Grand potential of free fermions on the Union Jack lattice with two types of bond at T = 1/2

The infinite Union Jack lattice has sites A and B in each cell (r₁,r₂). With a bare letter meaning cell 0, the bonds of type 1 are the translates of A–A(1,0), A–B, A–B(−1,0), A–B(0,−1) and A–B(−1,−1); those of type 2 are the translates of A–A(0,1). Spinless fermions hop with the one-particle matrix h, whose elements are −2 on type 1 and −1 on type 2, at zero chemical potential. With Boltzmann's constant 1, bound W = −T ln 2 − Ω, where Ω is the grand potential per site.

Bounds are rounded outwards (lower ones down, upper ones up), and the gaps between them come from the printed numbers.

Over h's eigenvalues ε, Ω = ⟨ε⟩/2 − T⟨ln 2cosh(ε/2T)⟩. So W is the mean of g(x) = (1/2) ln cosh(√x) over the spectrum of x = h². As a sum of T ln(1 + x/ν²) over Matsubara frequencies ν, g has derivatives of alternating sign. The absolute entries of h map the site weights (3, 2) to (34, 24), at most 12 times as much, so x ≤ 144.

Summing the squares in a row of hᵏ gives the diagonal of h²ᵏ.
At A, h²: 6×2² + 2×1² = 26; h⁴: 26² + 8×8² + 4×6² + 6×4² + 4×2² + 2×1² = 1446; h⁶: 2×116² + 4×100² + 96² + 2×91² + 4×48² + 4×40² + 4×34² + 2×32² + 4×28² + 6×16² + 4×14² + 6×8² + 4×2² + 2×1² = 120836.
At B, h²: 4×2² = 16; h⁴: 16² + 4×8² + 4×6² + 8×4² + 4×2² = 800; h⁶: 4×100² + 48² + 6×40² + 4×34² + 2×32² + 4×24² + 6×16² + 10×8² + 4×4² + 4×2² = 63136.

For k = 0, 1, …, the moments mₖ = ⟨xᵏ⟩ begin 1, 21, 1123, 91986, 9063075, 968464246, 108069207694, 12397728570948. The means of (144 − x)xᵏ begin 123, 1901, 69726, 4182909, 336618554, 31389643730.

A Gauss, Radau or Lobatto rule replaces the spectrum by a few weighted nodes with the same moments up to order K, fixing none, one or both ends of x's range as nodes. The others are the roots of a polynomial that is orthogonal under the weight which vanishes at those ends. The rule integrates a Hermite interpolant of g, whose remainder has one sign, so rules with a node at 0 give lower bounds and the others upper bounds.
K = 1: Lobatto gives (41/48) g(0) + (7/48) g(144), so W ≥ 0.824.
   Gauss gives g(21), so W ≤ 1.945.
K = 2: Radau gives (682/1123) g(0) + (441/1123) g(1123/21), so W ≥ 1.299.
   Radau gives 0.956865 g(1901/123) + 0.0431345 g(144) ≈ 1.5494 + 0.2439, so W ≤ 1.794.
K = 3: Lobatto gives 0.4942 g(0) + 0.48293 g(36.68) + 0.022825 g(144) ≈ 0 + 1.295 + 0.129, so W ≥ 1.424.
   Gauss, from the roots of 682x² − 68403x + 670577, gives 0.8724 g(11.01) + 0.1276 g(89.29) ≈ 1.146 + 0.559, so W ≤ 1.705.
K = 4: Radau, from the roots of x² − 129.8x + 2560, gives 0.3740 g(0) + 0.5544 g(24.26) + 0.07156 g(105.5) ≈ 0 + 1.1732 + 0.3427, so W ≥ 1.515.
   Radau, from the roots of x² − 76.967x + 622.67, gives 0.81476 g(9.1866) + 0.17265 g(67.780) + 0.01259 g(144) ≈ 0.9533 + 0.6509 + 0.0712, so W ≤ 1.676.

Gaps are relative to the last row's midpoint, W ≈ 1.58, and some odd K are skipped.
K | W ≥ | W ≤ | gap/W
5 | 1.538 | 1.642 | 6.6%
6 | 1.557 | 1.627 | 4.4%
7 | 1.564 | 1.610 | 2.9%
8 | 1.572 | 1.604 | 2.0%
10 | 1.578 | 1.594 | 1.0%
12 | 1.5817 | 1.5891 | 0.47%
14 | 1.5831 | 1.5869 | 0.24%
16 | 1.5838 | 1.5858 | 0.13%
18 | 1.58418 | 1.58517 | 0.063%
20 | 1.58437 | 1.58489 | 0.033%
These rules and 20 exact moments took 0.2 s. The high-temperature series begins 21/4 − 1123/24 + 15331/15 − 1467355/48 ≈ −29589, with growing terms. At K = 8, knowing only x ≤ 288 gives W ≤ 1.607, and having no ceiling W ≤ 1.610, which multiply the gap by 1.1 and 1.2.

Now reverse the hopping's sign on the A–B(0,−1) and A–B(−1,−1) bonds.
At A, h²: 6×2² + 2×1² = 26; h⁴: 26² + 4×8² + 6×4² + 8×2² + 2×1² = 1062; h⁶: 6×84² + 3×32² + 2×27² + 4×24² + 4×18² + 6×16² + 6×8² + 4×4² + 8×2² + 2×1² = 52484.
At B, h²: 4×2² = 16; h⁴: 16² + 4×8² + 8×4² + 8×2² = 672; h⁶: 4×84² + 6×24² + 4×18² + 3×16² + 14×8² + 4×4² + 4×2² = 34720.
The moments become 1, 21, 867, 43602, 2473635, 152758646, …, first differing at m₂. With the same K for both models, it takes K = 9 to prove that this lowers Ω, by W ≥ 1.599 against the old bound, W ≤ 1.597.